Bounds on the charge gap of an acyclic C₁₄H₁₆ non-Kekulé diradical in the Hubbard model

The molecule is C₁₄H₁₆, with the SMILES [CH2]C(=C)C=C(C=C)C(C=C)=CC([CH2])=C. Its 14 carbons, numbered in that order, have one π orbital each, and the 13 bonds are 1–2–3, 4–5–6–7, 8–9–10, 11–12–13, 2–4, 5–8, 8–11 and 12–14. The Hamiltonian is H = −t Σ hᵢⱼ + U Σ nᵢ↑nᵢ↓, where hᵢⱼ = Σσ (c†ᵢσ cⱼσ + h.c.) hops along a bond. Here t = 1 and U = 8, so energies are in units of t.

E(N) is the lowest energy of this finite lattice model with N π electrons and any spin. We bound Δ = E(15) + E(13) − 2E(14), the model's ionization energy less its electron affinity.

Bounds are rounded outwards (lower ones down, upper ones up). Differences and percentages come from the printed numbers.

The Hückel levels are ±2.2332, ±1.8333, ±1.5643, ±1.2724, ±0.6729, ±0.3647 and 0 (twice), so 14 free electrons leave an open shell, with two in the two orbitals at 0. The graph is bipartite, so particle–hole symmetry gives E(15) = E(13) + 8.

energy | N = 13 | N = 14 | N = 15 | second difference
free electrons | −15.8816 | −15.8816 | −15.8816 | 0.0000
least interaction energy | 0 | 0 | 8 | 8
best determinant found (upper bounds) | −4.237 | −3.187 | 3.763 | 5.900
matrix-product state (upper bounds) | −5.837 | −4.181 | 2.163 | 4.688

To prove Δ > 0, lower bounds on E(13) and E(15) must add up to more than 2×(−4.181) = −8.362. For each N we minimize ⟨H⟩ over moments for which ⟨A†B⟩ is a positive semidefinite matrix and ⟨A†(Σnᵢ − N)⟩ = 0, averaging over the eight permutations of the atoms that preserve H, and verify the dual solution in interval arithmetic. For N = 13 and 15 every multiplet has a member with total Sᶻ = ½, so that is fixed too. Rung 0 draws A and B from 1, cᵢσ, nᵢ, nᵢ↑nᵢ↓, cᵢ↑cᵢ↓ and the spins Sᵢ, and each later rung adds a family, all together with adjoints, spin-rotated images and i ↔ j.

rung | added | most moments | seconds | E(13) ≥ | E(14) ≥ | E(15) ≥ | Δ ≥ | Δ ≤
0 | – | 478 | 1 | −15.882 | −15.882 | −7.882 | −15.402 | 28.090
1 | nᵢ↓cᵢ↑ on the 14 atoms | 686 | 1.1 | −7.798 | −5.528 | 0.202 | 0.766 | 7.382
2 | Sᶻᵢcⱼ↑ + S⁻ᵢcⱼ↓ on the 13 bonds | 1377 | 5.6 | −6.824 | −4.744 | 1.176 | 2.714 | 5.814
3 | Sᶻᵢcₖ↑ + S⁻ᵢcₖ↓ on the 16 pairs i, k two bonds apart | 2772 | 35 | −6.507 | −4.364 | 1.493 | 3.348 | 5.054
4 | c†ᵢσ cⱼσ′ and cᵢσ cⱼσ′ on the 13 bonds | 3671 | 57 | −6.481 | −4.363 | 1.519 | 3.400 | 5.052
5 | Sᵢ×Sⱼ on the 13 bonds | 3961 | 75 | −6.480 | −4.351 | 1.520 | 3.402 | 5.028

Rung 1 is the first to prove Δ > 0. By the last, 14 electrons are favoured over both 13 and 15 for every chemical potential between −4.181 + 6.480 = 2.299 and 1.520 + 4.181 = 5.701. Rung 2 shows that the determinants' 5.900 is too high. The last brackets on the three energies are 0.643, 0.170 and 0.643 wide, which makes that on Δ 1.626 wide, or 35% of the trial states' |Δ|.

Rung 3 gives these bounds when it is told less about the sector.

rung 3 with | E(13) ≥ | E(14) ≥ | E(15) ≥ | Δ ≥ | Δ ≤
no condition on Sᶻ | −6.512 | −4.364 | 1.488 | 3.338 | 5.054
only ⟨Σnᵢ⟩ = N | −6.512 | −4.364 | 1.488 | 3.338 | 5.054

These are some of the last rung's uncertified moments, with the symmetry-averaged trial states' in brackets.

moment | N = 13 | N = 14 | N = 15
⟨n₁⟩ | 0.960 (0.980) | 1.000 (1.000) | 1.040 (1.020)
⟨n₂⟩ | 0.913 (0.939) | 1.000 (1.000) | 1.087 (1.061)
⟨n₄⟩ | 0.897 (0.881) | 1.000 (1.000) | 1.103 (1.119)
⟨n₅⟩ | 0.862 (0.812) | 1.000 (1.000) | 1.138 (1.188)
⟨n₆⟩ | 0.939 (0.939) | 1.000 (1.000) | 1.061 (1.061)
⟨n₇⟩ | 0.970 (0.970) | 1.000 (1.000) | 1.030 (1.030)
Σ⟨nᵢ↑nᵢ↓⟩ | 0.383 (0.397) | 0.485 (0.466) | 1.383 (1.397)

For other values of U rung 2 gives:

U | E(13) | E(14) | E(15) | Δ ≥ | trial Δ | Δ ≤
1 | [−13.383, −13.183] | [−13.071, −12.933] | [−12.383, −12.154] | 0.100 | 0.529 | 0.805
2 | [−11.570, −11.128] | [−10.867, −10.562] | [−9.570, −9.128] | −0.016 | 0.868 | 1.478
4 | [−9.187, −8.432] | [−7.824, −7.279] | [−5.187, −4.432] | 0.184 | 1.694 | 2.784
16 | [−5.110, −4.119] | [−2.539, −2.180] | [10.890, 11.881] | 10.140 | 12.122 | 12.840